An exciton in a square quantum well

An electron and a hole with m_h/m_e = 4 lie between hard walls at z = 0 and 1. With p their relative momentum in the plane and r their distance, H = ½p² − 0.4∂²/∂z_e² − 0.1∂²/∂z_h² − 1/r, in effective atomic units. In the continuum, enclose E, the third level with L_z = 0 that is even about the midplane, measured from ½π².

Bounds are rounded outwards (lower ones down, upper ones up), with the costs Δ rounded down, and θ and the lowest K up. Percentages come from the printed bounds, and the one after “at most” is rounded up.

With ρ the distance in the plane, 1/r ≤ 1/ρ gives the two-dimensional level n = 5/2, E ≥ −2/25.

Subband n is sin(nπz). The next six pairs of electron and hole subbands of even parity, (1, 3), (2, 2), (1, 5), (2, 4), (3, 1) and (3, 3), cost 8/5, 3, 24/5, 27/5, 32/5 and 8 times ½π² more than the lowest, or at least Δ = 7.89, 14.8, 23.6, 26.6, 31.5 and 39.4. Hydrogen's ground state gives ⟨1/r⟩ ≤ √(2⟨K⟩) for the whole kinetic energy K. The ratio of that bound to K's excess over the threshold falls as K grows. So in the higher subbands it is greatest at their lowest K, about 12.9, where it's √25.8/7.89 ≤ θ = 0.65. So 0.35Δ is left after the attraction. Let V(ρ) be the elements of 1/r from the lowest subband, with V₁ the diagonal one. Keeping that subband alone, the planar well of depth V₁ bounds E from above. Completing a square with each higher subband's remaining cost gives the deeper well W = V₁ + ΣV²/(0.35Δ), which bounds it from below. The table shows three of the V. Its W sums five, unrounded, and charges the rest of the variance to the sixth Δ.
ρ | 1/ρ | V₁ | V to (1, 3) | V to (2, 2) | V to (1, 5) | variance of 1/r | W | 1/ρ + 0.0001
0.04 | 25.0 | 8.02 | −1.7 | 3.2 | −0.034 | 41 | 13.1 | 25.0
0.08 | 12.5 | 6.02 | −1.0 | 2.0 | −0.033 | 11 | 7.64 | 12.5
0.2 | 5.00 | 3.63 | −0.40 | 0.73 | −0.025 | 1.1 | 3.82 | 5.00
0.4 | 2.50 | 2.19 | −0.13 | 0.23 | −0.013 | 0.092 | 2.21 | 2.50
0.7 | 1.43 | 1.35 | −0.038 | 0.067 | −0.0053 | 0.0075 | 1.35 | 1.43
1 | 1.00 | 0.971 | −0.015 | 0.027 | −0.0024 | 0.0012 | 0.971 | 1.00
3 | 0.333 | 0.332 | −6.9e-4 | 0.0012 | −1.2e-4 | 2.4e-6 | 0.332 | 0.333
6 | 0.167 | 0.167 | −8.7e-5 | 1.5e-4 | −1.6e-5 | 3.8e-8 | 0.167 | 0.167
10 | 0.100 | 0.100 | −1.9e-5 | 3.2e-5 | −3.5e-6 | 1.8e-9 | 0.100 | 0.100
30 | 0.0333 | 0.0333 | −7.0e-7 | 1.2e-6 | −1.3e-7 | 2.5e-12 | 0.0333 | 0.0334
The last column is proved to exceed W, so E ≥ −0.0001 − 1²/(2·2.5²) ≥ −0.0801, which gains nothing. The mean squared separation along z is 1·(1/6 − 1/π²) ≈ 0.0653, so far out V₁ ≈ 1/ρ − 0.0327/ρ³.

Fine staircases put V₁'s level between −0.06974 and −0.06963, so E ≤ −0.06963. All the V² add up to the variance of 1/r in the lowest subband, so W's sum can stop after a few terms, with the remainder charged to the next Δ:
terms | next Δ | lower | gap/binding | seconds
0 | 7.89 | −0.07678 | 10% | 0.6
1 | 14.8 | −0.07332 | 5.3% | 0.7
2 | 23.6 | −0.07238 | 3.9% | 0.7
3 | 26.6 | −0.07221 | 3.7% | 0.7
5 | 39.4 | −0.07183 | 3.2% | 0.7
So one subband misses at most 3.2% of the binding energy, which is taken at the upper bound. The staircases' own error is 5.0% of the last gap.

The one-subband state has ⟨ρ⟩ ≈ 10.9 and ⟨V₁⟩ ≈ 0.133, and ⟨V²⟩/Δ is 0.0011/7.89 ≈ 1.4e-4 for (1, 3), 0.0039/14.8 ≈ 2.6e-4 for (2, 2), 2.2e-6/23.6 ≈ 9.3e-8 for (1, 5), 4.2e-4/26.6 ≈ 1.6e-5 for (2, 4) and 0.0011/31.5 ≈ 3.5e-5 for (3, 1) (uncertified).

Scaling the width, with each E measured from its own subband:
width | θ | lower | upper | gap/binding
0.3 | 0.2 | −0.075375 | −0.075215 | 0.21%
0.6 | 0.39 | −0.072928 | −0.072377 | 0.76%
0.8 | 0.52 | −0.07200 | −0.07090 | 1.6%
1 | 0.65 | −0.07183 | −0.06963 | 3.2%
1.2 | over 0.75 | not tried | – | –